Moment hierarchy for the spin-3/2 Heisenberg model on the bilayer triangular lattice, J = (0.2, 1)

Spins 3/2 sit on the infinite bilayer triangular lattice. Its 2D cell has two sites (A1, A2), and A1(1,0) is A1 shifted by (1,0) cells. Each cell's seven bonds form two symmetry classes:
class 1, J₁ = 0.2: A1–A1(1,0), A1–A1(0,1), A1–A1(1,−1), A2–A2(1,0), A2–A2(0,1), A2–A2(1,−1) (in a layer, making separate nets)
class 2, J₂ = 1: A1–A2 (rungs, making dimers)
H = Σ J Sᵢ·Sⱼ counts each bond once, with ħ = 1. Bound the ground-state energy per site, e.

Bounds and proved ranges are rounded outwards (lower ends down, upper ends up), and a tiny safety margin can shift even round values. Gaps and percentages come from the printed numbers.

Let c₁, c₂ be the means of ⟨S·S⟩ over each class. Then e = 0.6 c₁ + 0.5 c₂. Adding angular momenta shows c₂ ≥ −15/4 on a bond and 3c₁ ≥ −21/4 on a triangle (A1, A1(1,0), A1(0,1)). Multiplying by 0.5 and 0.2 and summing gives e ≥ −2.9250.

Any state bounds e from above. These repeat a unit along the given cell vectors, perhaps with commuting or disjoint gates on top, so that interval arithmetic can evaluate them on the infinite lattice.
optimized unit | repeated by | e ≤
six unentangled spins | (1,1) (1,−2) | −1.8 + 10⁻⁶
six spins with 21 commuting gates exp(−iθSᶻSᶻ), one a bond, in local axes | (1,1) (1,−2) | −2.0982
two 8-site and one 2-site cluster | (4,−5) (1,1) | −2.1417
two 8-site and one 2-site cluster joined by eight 2-site gates | (4,−5) (1,1) | −2.1505

The matrix ⟨P†Q⟩ over any list of operators is positive semidefinite in every state. A ground state averaged over symmetries keeps its energy, so entries can be equated under translations and 24 point operations, and many vanish or coincide by spin symmetries and time reversal. Optimizing over the remaining entries, or moments, is a semidefinite program, whose dual certificate is verified in interval arithmetic. The list is centred on A1, with 1 included, and reach is the sum of an operator's sites' distances from the centre, in bonds. For example, with A1, A1(1,0), A2 as sites 0 to 2, the matrix's real part, summed over components, includes
P \ Q | S₀ | S₁ | S₂ | iS₀×S₁ | iS₀×S₂
S₀ | 15/4 | c₁ | c₂ | −c₁ | −c₂
S₁ | c₁ | 15/4 | ⟨S₁·S₂⟩ | c₁ | 0
S₂ | c₂ | ⟨S₁·S₂⟩ | 15/4 | 0 | c₂
iS₀×S₁ | −c₁ | c₁ | 0 | 225/16 − c₁ − ⟨(S₀·S₁)²⟩ | (15/4)⟨S₁·S₂⟩ − Re⟨(S₀·S₁)(S₀·S₂)⟩
iS₀×S₂ | −c₂ | 0 | c₂ | (15/4)⟨S₁·S₂⟩ − Re⟨(S₀·S₁)(S₀·S₂)⟩ | 225/16 − c₂ − ⟨(S₀·S₂)²⟩

rung | operators added (how many) | moments | e ≥ | relative gap to −2.1505 | uncertified c₁, c₂ | seconds
1 | Sᵢ to reach 1 (8) | 5 | −3.0001 | 40% | −1.88, −3.75 | <0.1
2 | Sᵢ to reach 3 (56) | 27 | −3.0001 | 40% | −1.88, −3.75 | <0.1
3 | Sᵢ·Sⱼ on bonds to reach 6 (151) | 162 | −3.0001 | 40% | −1.88, −3.75 | 0.2
4 | Sᵢ×Sⱼ on bonds to reach 5 (121) | 364 | −2.2756 | 5.8% | −1.04, −3.31 | 0.7
5 | rank-2 SᵢSⱼ on bonds to reach 6 (151) | 413 | −2.2756 | 5.8% | −1.04, −3.31 | 2
6 | products of spins two steps apart to reach 2 (99) | 957 | −2.2535 | 4.8% | −0.99, −3.32 | 3
7 | three-spin products to reach 2 (84) | 1089 | −2.2475 | 4.5% | −0.99, −3.31 | 4
8 | Sᵢ to reach 5 (152); Sᵢ·Sⱼ on bonds to reach 9 (403); Sᵢ×Sⱼ on bonds to reach 6 (151); rank-2 SᵢSⱼ on bonds to reach 10 (457); three-spin products to reach 3 (228) | 3951 | −2.2386 | 4.1% | −0.97, −3.31 | 67
Rank 2 is the symmetric traceless part of the tensor product, and pairs two steps apart get all three products. Three-spin products live on connected triples, as Sᵢ(Sⱼ·Sₖ) and Sᵢ·(Sⱼ×Sₖ). The levels of a triangle require 3c₁ ≥ −5.25, but rungs 1, 2 and 3 have −5.64, −5.64 and −5.64. Rung 4 has −3.12. Here and below, a list inherits the bound of any list that it contains, where that is higher than its own solve gave.

Starting from rung 7's −2.2475, each group of operators is either dropped or extended by one shell, and the extensions' gains were used to choose rung 8:
operators | e ≥ if dropped | next reach (how many) | moments | e ≥ if extended
Sᵢ | −2.2835 | 4 (98) | 1300 | −2.2452
Sᵢ·Sⱼ on bonds | −2.2569 | 7 (241) | 1252 | −2.2473
Sᵢ×Sⱼ on bonds | −2.2836 | 6 (151) | 1089 | −2.2472
rank-2 SᵢSⱼ on bonds | −2.2475 | 7 (241) | 1575 | −2.2475
products of spins two steps apart | −2.2609 | 3 (207) | 1384 | −2.2463
three-spin products | −2.2535 | 3 (228) | 1817 | −2.2422
Of the extensions that were run, that of three-spin products gains most, 0.0053 or 5.5% of that rung's gap.

Rung 8 raises the −2.9250 worked out above to −2.2386, with a separate certificate that isn't printed. So −2.2386 ≤ e ≤ −2.1505, which is 0.3505 to 0.4386 below the unentangled state's −1.8. Minimizing and maximizing a mean under rung 7 and e ≤ −2.1505 bounds it too.
symmetry-averaged mean | rung 8, uncertified | best trial state | proved range
c₁ | −0.970 | −0.889 | −1.227 to −0.558
c₂ | −3.313 | −3.235 | −3.631 to −2.828
S·S on A1–A2(1,0) (2 steps) | 0.911 | not run | 0.539 to 1.125
S·S on A1–A1(1,1) (2 steps) | 1.316 | not run | −0.232 to 2.096
S·S on A1–A2(1,1) (3 steps) | −1.334 | not run | −2.197 to 0.247
S·S on A1–A2(2,0) (3 steps) | 0.493 | not run | −1.259 to 1.189
S·S on A1–A2(2,1) (4 steps) | 0.704 | not run | not run

At other values of J₁, rung 7 and a state with commuting gates, its repeating unit and angles chosen afresh for each row, give these bounds, beside the rung's uncertified means:
J₁ | e ≥ | e ≤ | relative gap | c₁ | c₂ | S·S on A1–A2(1,0)
−0.4 | −3.9859 | −3.9457 | 1.0% | 2.17 | −2.77 | −2.25
−0.2 | −2.7184 | −2.6686 | 1.9% | 2.02 | −3.01 | −2.10
0 | −1.8751 | −1.5573 | 20% | −0.001 | −3.75 | 0.001
0.4 | −2.9037 | −2.7475 | 5.7% | −1.16 | −3.02 | 1.06
0.6 | −3.6228 | −3.4422 | 5.2% | −1.23 | −2.83 | 1.09
1 | −5.1273 | −4.8857 | 4.9% | −1.27 | −2.61 | 1.09